Moment hierarchy for the spin-1/2 XXZ model on a 1/4-depleted body-centred cubic lattice, J = (−1, 0.8), Δ = 0.5

Spins 1/2 with Pauli matrices X, Y, Z sit on an infinite body-centred cubic lattice with 1/4 of its sites removed. Its 3D cell has three sites (A1 to A3), and A2(0,−1,1) is A2 shifted by (0,−1,1) cells. Each cell's nine bonds form two symmetry classes:
class 1, J₁ = −1: A1–A2, A1–A2(0,−1,1), A1–A3(−1,0,0), A1–A3(0,0,1), A2–A3, A2–A3(−1,1,0) (making a connected net)
class 2, J₂ = 0.8: A1–A1(1,0,0), A2–A2(1,0,0), A3–A3(1,0,0) (making chains)
H = Σ J (XᵢXⱼ + YᵢYⱼ + Δ ZᵢZⱼ) counts each bond once, with Δ = 0.5. Bound the ground-state energy per site, e.

Bounds and proved ranges are rounded outwards (lower ends down, upper ends up). Gaps and percentages come from the printed numbers.

Let t₁, t₂ be the means of ⟨XX + YY⟩ over each class and z₁, z₂ those of ⟨ZZ⟩ over each class. Then e = −2t₁ + 0.8 t₂ − z₁ + 0.4 z₂. Averaged over spin rotations about z, a bond has ⟨XX⟩ = ⟨YY⟩ = t/2. One bond splits into blocks with ZZ = −1 and 1, with levels −1.5, 2.5, −0.5 in class 1; −2, 1.2, 0.4 in class 2. Term by term, e ≥ −2 × 1.5 − 2 = −5.0000.

Any state bounds e from above. These repeat a unit along the given cell vectors, perhaps with commuting or disjoint gates on top, so that interval arithmetic can evaluate them on the infinite lattice.
optimized unit | repeated by | e ≤
18 unentangled spins | (3,0,0) (1,−1,2) (0,1,0) | −1.8880
18 spins with 54 commuting gates exp(−iθSᶻSᶻ), one a bond, in local axes | (3,0,0) (1,−1,2) (0,1,0) | −1.9461
two 9-site clusters | (3,0,0) (1,−1,2) (0,1,0) | −1.9313
two 9-site clusters joined by three 4-site and two 3-site gates | (3,0,0) (1,−1,2) (0,1,0) | −1.9522

The matrix ⟨P†Q⟩ over any list of operators is positive semidefinite in every state. A ground state averaged over symmetries keeps its energy, so entries can be equated under translations and 12 point operations, and many vanish or coincide by spin symmetries and time reversal. Optimizing over the remaining entries, or moments, is a semidefinite program, whose dual certificate is verified in interval arithmetic. The list is centred on A1, with 1 included, and reach is the sum of an operator's sites' distances from the centre, in bonds. For example, with A1, A2, A1(1,0,0), A3(−1,0,0) as sites 0 to 3, the matrix's real part includes
P \ Q | X₀ | X₁ | X₂ | iZ₀Y₂ | iZ₀Y₃
X₀ | 1 | (1/2)t₁ | (1/2)t₂ | (1/2)t₂ | (1/2)t₁
X₁ | (1/2)t₁ | 1 | ⟨X₁X₂⟩ | 0 | 0
X₂ | (1/2)t₂ | ⟨X₁X₂⟩ | 1 | −z₂ | 0
iZ₀Y₂ | (1/2)t₂ | 0 | −z₂ | 1 | ⟨Y₂Y₃⟩
iZ₀Y₃ | (1/2)t₁ | 0 | 0 | ⟨Y₂Y₃⟩ | 1

rung | operators added (how many) | moments | e ≥ | relative gap to −1.9522 | uncertified t₁, t₂, z₁, z₂ | seconds
1 | X, Y, Z to reach 1 (21); H's own bond strings to reach 1 (18) | 14 | −2.6666 | 37% | 0.87, −1.14, −0.11, −0.29 | <0.1
2 | X, Y, Z to reach 2 (75) | 64 | −2.6662 | 37% | 0.87, −1.14, −0.11, −0.29 | <0.1
3 | other Pauli strings on bonds to reach 1 (36) | 64 | −2.4173 | 24% | 0.75, −1.06, −0.05, −0.26 | <0.1
4 | products of spins two steps apart to reach 2 (297) | 770 | −2.3072 | 18% | 0.63, −1.14, −0.02, −0.37 | 0.5
5 | three-spin products to reach 2 (405) | 770 | −2.2484 | 15% | 0.60, −1.15, −0.01, −0.36 | 0.6
6 | H's own bond strings to reach 3 (108); other Pauli strings on bonds to reach 3 (216); three-spin products to reach 3 (1215) | 2706 | −2.1878 | 12% | 0.62, −1.08, −0.03, −0.29 | 14
Three-spin products live on connected triples.

Starting from rung 5's −2.2484, each group of operators is either dropped or extended by one shell, and the extensions' gains were used to choose rung 6:
operators | e ≥ if dropped | next reach (how many) | moments | e ≥ if extended
X, Y, Z | −2.2484 | 3 (195) | 2553 | −2.2349
H's own bond strings | −2.2484 | 3 (108) | 1689 | −2.2347
other Pauli strings on bonds | −2.2484 | 3 (216) | 1862 | −2.2165
products of spins two steps apart | −2.2886 | not run | – | –
three-spin products | −2.3072 | 3 (1215) | 2706 | −2.1897
Dropping three-spin products costs most, 0.0588 or 20% of that rung's gap. Of the extensions that were run, that of three-spin products gains most, 0.0587 or 20% of that rung's gap. Adding other Pauli strings on bonds gained 0.2489 at first, but none of that is lost by dropping them now.

Rung 6 raises the −5.0000 found by hand to −2.1878, with a separate certificate that isn't printed. So −2.1878 ≤ e ≤ −1.9522, which is 0.0642 to 0.2998 below the unentangled state's −1.8880. Diagonalizing 12 sites with periods (2,−1,1) (1,1,0) (1,0,−1) gives an uncertified −2.1150. Minimizing and maximizing a mean under rung 5 and e ≤ −1.9522 bounds it too.
symmetry-averaged mean | rung 6, uncertified | best trial state | proved range
t₁ | 0.618 | 0.743 | 0.268 to 0.966
t₂ | −1.079 | −0.553 | −1.349 to −0.191
z₁ | −0.029 | −0.028 | not run
z₂ | −0.295 | −0.130 | −0.701 to 0.063
XX on A1–A3 (2 steps) | −0.107 | not run | −0.355 to 0.222
XX on A1–A2(1,0,0) (2 steps) | −0.410 | not run | −0.589 to 0.055
XX on A1–A1(0,1,0) (3 steps) | 0.275 | not run | −0.941 to 0.956
XX on A1–A1(0,0,1) (3 steps) | 0.242 | not run | not run
XX on A1–A1(1,−1,0) (4 steps) | −0.107 | not run | not run

At other values of Δ, rung 5 and a state with commuting gates, its repeating unit and angles chosen afresh for each row, give these bounds, beside the rung's uncertified means:
Δ | e ≥ | e ≤ | relative gap | t₁ | t₂ | z₁ | z₂ | XX on A1–A3
−0.1 | −2.2855 | −2.0129 | 14% | 0.81 | −0.78 | −0.22 | −0.15 | −0.02
0.1 | −2.2372 | −1.9760 | 13% | 0.76 | −0.91 | −0.17 | −0.21 | −0.05
0.3 | −2.2217 | −1.9546 | 14% | 0.69 | −1.04 | −0.10 | −0.28 | −0.09
0.7 | −2.3226 | −1.9596 | 19% | 0.53 | −1.17 | 0.07 | −0.42 | −0.14
0.9 | −2.4398 | −1.9884 | 23% | 0.45 | −1.13 | 0.15 | −0.50 | −0.14
1.3 | −2.8116 | −2.2996 | 22% | 0.31 | −0.98 | 0.29 | −0.64 | −0.12